Sums of squares for the Kitaev ladder in a field

Each cell n ∈ ℤ has two spins ½, with Pauli matrices (Xₙ, Yₙ, Zₙ) and (X′ₙ, Y′ₙ, Z′ₙ), and

H = Σₙ [−X′ₙXₙ₊₁ − YₙY′ₙ₊₁ + ZₙZ′ₙ − 0.25 (Zₙ + Z′ₙ)].

Bound the ground-state energy per cell, e, by writing H as a constant plus squares.

Bounds are rounded outwards (lower ones down, upper ones up), but values after ≈ are rounded to the nearest. Gaps come from the printed numbers.

Term by term, e ≥ −3.5. Anticommuting terms do better: (−X′₁X₂ − Y₂Y′₃ + Z₂Z′₂)² = 3, which leaves −0.25Z₁ and −0.25Z′₁, so e ≥ −0.25 − 0.25 − √3 ≥ −2.233.

A square A†A has a nonnegative mean, and a Pauli string's lies in [−1, 1]. Write ≃ for equality once summed over translates.
A = 4 − 3Z₁ + Z₁Z′₁ − 2Y₁Y′₂ has A†A = 30 − 24Z₁ − 6Z′₁ + 8Z₁Z′₁ − 16Y₁Y′₂.
B = 4 − 3Z₂ − 2X′₁X₂ + Z₂Z′₂ has B†B = 30 − 24Z₂ − 6Z′₂ − 16X′₁X₂ + 8Z₂Z′₂ ≃ 30 − 24Z₁ − 6Z′₁ + 8Z₁Z′₁ − 16X′₁X₂.
C = 6 − Z′₂ + 4Z₂Z′₂ − 4X′₂X₃ − 4Y₁Y′₂ has C†C = 85 − 8Z₂ − 12Z′₂ + 48Z₂Z′₂ − 48X′₂X₃ − 48Y₁Y′₂ ≃ 85 − 8Z₁ − 12Z′₁ + 48Z₁Z′₁ − 48X′₁X₂ − 48Y₁Y′₂.
The summand of H is then ≃ (1/544) A†A + (1/544) B†B + (11/544) C†C − 995/544 + (1/68) Z′₁, so e ≥ −995/544 − 1/68 = −59/32 ≈ −1.8438.

Matrix-product states of bond dimension χ give e ≤ −1.427 (χ = 2), −1.638 (χ = 4) and −1.685 (χ = 8 to 32). From its unrounded means, the best has ⟨A†A⟩ = 16, ⟨B†B⟩ = 16 and ⟨C†C⟩ = 4.2. With their weights these contribute 0.029 + 0.029 + 0.085 = 0.143 to its excess of about 0.159 over −59/32, and the leftover strings the rest. The best product state found has −1.031, which puts the correlation energy at about 0.654. Gaps to −1.685 below are fractions of that.

A semidefinite program finds the best squares built from all strings, of limited length, in a window of sites (ordered 1, 1′, 2, …), with leftover terms of H bounded by their size:

most factors | most sites spanned | window | strings | e ≥ | gap | time
1 | 1 | 4 | 13 | −3.021 | 204% | 0.02 s
1 | 1 | 12 | 37 | −3.00001 | 201% | 0.02 s
2 | 2 | 4 | 40 | −2.258 | 88% | 0.02 s
2 | 2 | 10 | 112 | −1.753 | 10% | 0.09 s
2 | 3 | 6 | 100 | −1.753 | 10% | 0.07 s
3 | 3 | 4 | 112 | −2.258 | 88% | 0.05 s
3 | 3 | 6 | 208 | −1.750 | 9.9% | 0.3 s
2 | 3 | 10 | 184 | −1.752 | 10% | 0.3 s
3 | 3 | 8 | 304 | −1.746 | 9.3% | 2 s
3 | 4 | 6 | 397 | −1.746 | 9.3% | 1 s
4 | 4 | 6 | 640 | −1.746 | 9.3% | 3 s

So −1.746 ≤ e ≤ −1.685. The lower bound comes from the row (3, 3, 8), by a separate certificate that is not printed.

uncertified mean | best row's optimum | trial state
X′ₙXₙ₊₁ | 0.580 | 0.519
YₙY′ₙ₊₁ | 0.584 | 0.519
ZₙZ′ₙ | −0.551 | −0.630
Zₙ | 0.060 | 0.034
Z′ₙ | 0.060 | 0.034